A moment hierarchy for Cu₂₄ as a dodecagonal antiprism

All 24 sites are Cu²⁺ (s = 1/2). H = Σ J Sᵢ·Sⱼ over 48 bonds (model values, cm⁻¹):
J = 40 on the path 1–2–…–12, the path 13–14–…–24, 1–12, 13–24
J = −10 on 1–13, 1–14, 2–14, 2–15, 3–15, 3–16, 4–16, 4–17, 5–17, 5–18, 6–18, 6–19, 7–19, 7–20, 8–20, 8–21, 9–21, 9–22, 10–22, 10–23, 11–23, 11–24, 12–13, 12–24
It has 1.7×10⁷ states and 48 site symmetries. Enclose its ground-state energy E₀.

Bounds are rounded outwards (lower ones down, upper ones up). Gaps and percentages come from the printed bounds.

Luttinger–Tisza. The matrix J has det(x − J) = (x + 80)²(x + 50)²(x + 30)²(x − 60)(x − 100)(x² − 200)²(x² − 80x + 1300)²(x⁴ − 10000x² − 48000x + 21130000)². Its lowest eigenvalue is −80 (2-fold), so J + μ ⪰ 0 for μ = 80. Then H + ½Σ μSᵢ² is a sum of squares, and E₀ ≥ −½Σ μ s(s+1) = −½(24×80×0.75) ≥ −720.00. With s² instead, unentangled states have ⟨H⟩ ≥ −240.00.

Or split H into solvable pieces and their symmetry images, and add up the minima. S(A) sums the spins on the sites A:
  20 S₁·S(2,12) ≥ −20×(1/2)×(1 + 1) = −20 [24 images]
  −10 S₁·S₁₃ ≥ −10×(1/2)×(1/2) = −2.5 [24 images]
Pairs in several pieces get their full J: 2×20 = 40 on 1–2 (and pairs equivalent by symmetry). So E₀ ≥ −24×20 − 24×2.5 = −540. Luttinger–Tisza's optimum would make 20 S₁·S(2,12) ≈ −30, below its minimum.

Singlets on 1–12, 2–3, 4–5, 6–7, 8–9, 10–11, 13–24, 14–15, 16–17, 18–19, 20–21, 22–23 give E₀ ≤ −12×30 = −360.

Matrix-product states of spin 0 keeping 10, 30, 100 and 300 multiplets (6 s) certify E₀ ≤ −422.74, −431.46, −431.99 and −431.99. From below, minimize ⟨H⟩ over moments that obey ⟨O†O⟩ ≥ 0 for O in a growing span of operators, and two commutator conditions that any ground state meets. Quadratics are Sᵢ·Sⱼ, Sᵢ×Sⱼ and the symmetric traceless tensors SᵢᵃSⱼᵇ. Gaps are relative to the best trial energy, −431.99:
  the identity and the 24 spins, which is Luttinger–Tisza with the best μ (12 moments, <0.1 s): E₀ ≥ −720.00, gap 67%
  + quadratics on the 48 bonds (105 moments, 0.1 s): E₀ ≥ −441.83, gap 2.3%
  + quadratics on 96 pairs within distance 2 (291 moments, 0.4 s): E₀ ≥ −439.25, gap 1.7%
  + quadratics on all 276 pairs (774 moments, 2 s): E₀ ≥ −434.16, gap 0.50%
  + ⟨[H, Sᵢ·Sⱼ×Sₖ]⟩ = 0 (774 moments, 2 s): E₀ ≥ −433.65, gap 0.38%
  + ⟨[O†, [H, O]]⟩ ≥ 0 (774 moments, 12 s): E₀ ≥ −433.06, gap 0.25%
  + Sᵢ(Sⱼ·Sₖ) and Sᵢ·Sⱼ×Sₖ on connected sites (1923 moments, 22 s): E₀ ≥ −432.24, gap 0.058%
So −18.010 ≤ E₀/24 ≤ −17.999. Entanglement gains at least −240 + 431.99 = 191.99 cm⁻¹, and the enclosure's width, 0.25, is 0.13% of that.

The quadratics gain 285.84 in reaching −434.16. That bound falls to −435.55 (under 1% of the gain lost) without Sᵢ·Sⱼ, falls to −436.50 (under 1% of the gain lost) without Sᵢ×Sⱼ and falls to −434.84 (under 1% of the gain lost) without the tensors.

Uncertified mean ⟨Sᵢ·Sⱼ⟩ in the last relaxation (trial state in brackets), for 204 of the 276 pairs:
  distance 1: −0.448 (−0.448) on 24 pairs like 1–2, 0.009 (0.008) on 24 pairs like 1–13
  distance 2: 0.187 (0.187) on 24 pairs like 1–3, −0.014 (−0.013) on 24 pairs like 1–15
  distance 3: −0.165 (−0.165) on 24 pairs like 1–4, 0.010 (0.008) on 24 pairs like 1–16
  distance 4: 0.120 (0.120) on 24 pairs like 1–5
  distance 5: −0.122 (−0.121) on 24 pairs like 1–6
  distance 6: 0.106 (0.106) on 12 pairs like 1–7
The pieces' gap of 25% arises as the trial state's unrounded correlations give 20 S₁·S(2,12) ≈ −17.9 against −20 and −10 S₁·S₁₃ ≈ −0.1 against −2.5.

With ⟨H⟩ at most the trial energy, quadratics and commutators certify that in any ground state ⟨Sᵢ·Sⱼ⟩, averaged over the 24 pairs like 1–13, is in [0.004, 0.018], out of [−0.75, 0.25]. Likewise S(S+1) ≤ 0.6, so the total spin is 0.